Heisenberg network of six spins with a staggered mode

With Pauli matrices X, Y, Z, and no cut-off on the quanta, whose energy is the unit,
H = h + a†a + gV(a + a†), g = 0.4,
h = 0.25(Z₁ + Z₂ + Z₃ + Z₄ + Z₅ + Z₆) + X₁X₂ + Y₁Y₂ + Z₁Z₂ + X₁X₆ + Y₁Y₆ + Z₁Z₆ + X₂X₃ + Y₂Y₃ + Z₂Z₃ + X₂X₆ + Y₂Y₆ + Z₂Z₆ + X₃X₄ + Y₃Y₄ + Z₃Z₄ + X₃X₅ + Y₃Y₅ + Z₃Z₅ + X₄X₅ + Y₄Y₅ + Z₄Z₅ + X₅X₆ + Y₅Y₆ + Z₅Z₆,
V = Z₁ − Z₂ + Z₃ − Z₄ + Z₅ − Z₆.
Enclose the lowest energy E.

Bounds are rounded outwards (lower ones down, upper ones up). Gaps come from the printed numbers.

h has the lowest level −10.128. With |A|² = A†A, dropping |a + gV|² leaves h − 0.16V² ≥ −13.324, where
V² = 6 − 2(Z₁Z₂ − Z₁Z₃ + Z₁Z₄ − Z₁Z₅ + Z₁Z₆ + Z₂Z₃ − Z₂Z₄ + Z₂Z₅ − Z₂Z₆ + Z₃Z₄ − Z₃Z₅ + Z₃Z₆ + Z₄Z₅ − Z₄Z₆ + Z₅Z₆).
The bound ignores the commutators
C = [h, V] = 4i(X₁Y₂ − Y₁X₂ + X₁Y₆ − Y₁X₆ − X₂Y₃ + Y₂X₃ + X₃Y₄ − Y₃X₄ − X₄Y₅ + Y₄X₅ + X₅Y₆ − Y₅X₆),
D = [V, C] = −16(X₁X₂ + Y₁Y₂ + X₁X₆ + Y₁Y₆ + X₂X₃ + Y₂Y₃ + X₃X₄ + Y₃Y₄ + X₄X₅ + Y₄Y₅ + X₅X₆ + Y₅Y₆),
C†C = 192 − 32(Z₁Z₂ − X₁X₃ − Y₁Y₃ − X₁X₅ − Y₁Y₅ + Z₁Z₆ + Z₂Z₃ − X₂X₄ − Y₂Y₄ − X₂X₆ − Y₂Y₆ + Z₃Z₄ − X₃X₅ − Y₃Y₅ + Z₄Z₅ − X₄X₆ − Y₄Y₆ + Z₅Z₆) + 32(X₁Y₂X₃Y₄ − X₁Y₂Y₃X₄ − Y₁X₂X₃Y₄ + Y₁X₂Y₃X₄ − X₁X₂Y₃Y₆ + X₁Y₂X₃Y₆ + Y₁X₂Y₃X₆ − Y₁Y₂X₃X₆ − X₁Y₂X₄Y₅ + X₁Y₂Y₄X₅ + Y₁X₂X₄Y₅ − Y₁X₂Y₄X₅ + X₁Y₂X₅Y₆ − X₁Y₂Y₅X₆ − Y₁X₂X₅Y₆ + Y₁X₂Y₅X₆ + X₁X₃Y₄Y₆ − X₁Y₃X₄Y₆ − Y₁X₃Y₄X₆ + Y₁Y₃X₄X₆ − X₁X₄Y₅Y₆ + X₁Y₄X₅Y₆ + Y₁X₄Y₅X₆ − Y₁Y₄X₅X₆ + X₂Y₃X₄Y₅ − X₂Y₃Y₄X₅ − Y₂X₃X₄Y₅ + Y₂X₃Y₄X₅ − X₂Y₃X₅Y₆ + X₂Y₃Y₅X₆ + Y₂X₃X₅Y₆ − Y₂X₃Y₅X₆ + X₃Y₄X₅Y₆ − X₃Y₄Y₅X₆ − Y₃X₄X₅Y₆ + Y₃X₄Y₅X₆).

Eigenstates have ⟨[H, Va]⟩ = ⟨(C − V)a − gV²⟩ = 0. Adding cg times this and its adjoint turns the square into |a + g(1 − c)V − gcC|², and leaves h − g²[(1 + c²)V² − c(1 − c)D + c²C†C]. Its lowest level, a lower bound on E for any c, is at least −12.923 at c = 0.03, −12.717 at 0.05, −12.419 at 0.1, −13.194 at 0.15 and −14.887 at 0.2 (near the best of eleven values tried, 20 ms in all). For c = 0.1 the operator is
h − 0.1616V² + 0.0144D − 0.0016C†C.

The adiabatic bound works with the coordinate q = (a + a†)/2 instead. The zero-point energy of an oscillator of frequency κ gives a†a ≥ (1 − κ²)q² − (1 − κ)/2, and what is left can be minimized at each q. The lowest level of h + 0.8qV is concave in q, so it lies above its chords, and its slope is at most 4.8 in size. At q = 0, ±0.4, …, ±2.8 it is at least −10.129, −10.682, −11.786, −13.107, −14.567, −16.128, −17.762, −19.452. With κ = 0.05 the worst piece is −7.958 − 4.085q + 0.9975q² − 0.475, at q ≈ 2.048, so E ≥ −12.616. A finer and wider grid gives −12.613 at κ = 0.05, and a coherent state at q = 2 gives E ≤ −12.127.

Ritz gives −10.744 with 1 quantum, −11.121 with 2, −11.678 with 4, −12.120 with 8 and −12.186890 with 16. From below, E ≥ x if every 64×64 pivot Fₙ = h + n − x − (n + 1)g²VFₙ₊₁⁻¹V is positive, where a completed square shows Fₙ ≥ n/2 for large n. With that and Ritz at 39 quanta, E is in [−12.1869287, −12.1869286] (0.2 s). Relative to the shift from h's level (≈ 2.06) the gaps are 55% (square), 11% (commutator) and 21% (adiabatic).

uncertified means | h | V² | D | C†C
lowest level at c = 0 | −9.41 | 24.44 | 95.12 | 214.95
at c = 0.1 | −8.93 | 26.80 | 82.38 | 213.68
Ritz state, with ⟨a†a⟩ ≈ 3.9 | −8.19 | 27.91 | 69.86 | 371.05

As g varies, with the lower bounds on the left:
g | square | commutator (c) | adiabatic (κ) | E | coherent state
0.1 | −10.286 | −10.219 (0.15) | −10.204 (0.85) | [−10.175, −10.174] | −10.128
0.2 | −10.789 | −10.512 (0.15) | −10.453 (0.5) | [−10.341, −10.340] | −10.131
0.3 | −11.745 | −11.115 (0.15) | −11.119 (0.15) | [−10.808, −10.807] | −10.659
0.4 | −13.324 | −12.419 (0.1) | −12.613 (0.05) | [−12.187, −12.186] | −12.127
0.6 | −18.992 | −18.277 (0.05) | −18.676 (0) | [−18.194, −18.193] | −18.172
0.8 | −28.236 | −27.804 (0.03) | −28.262 (0) | [−27.769, −27.768] | −27.761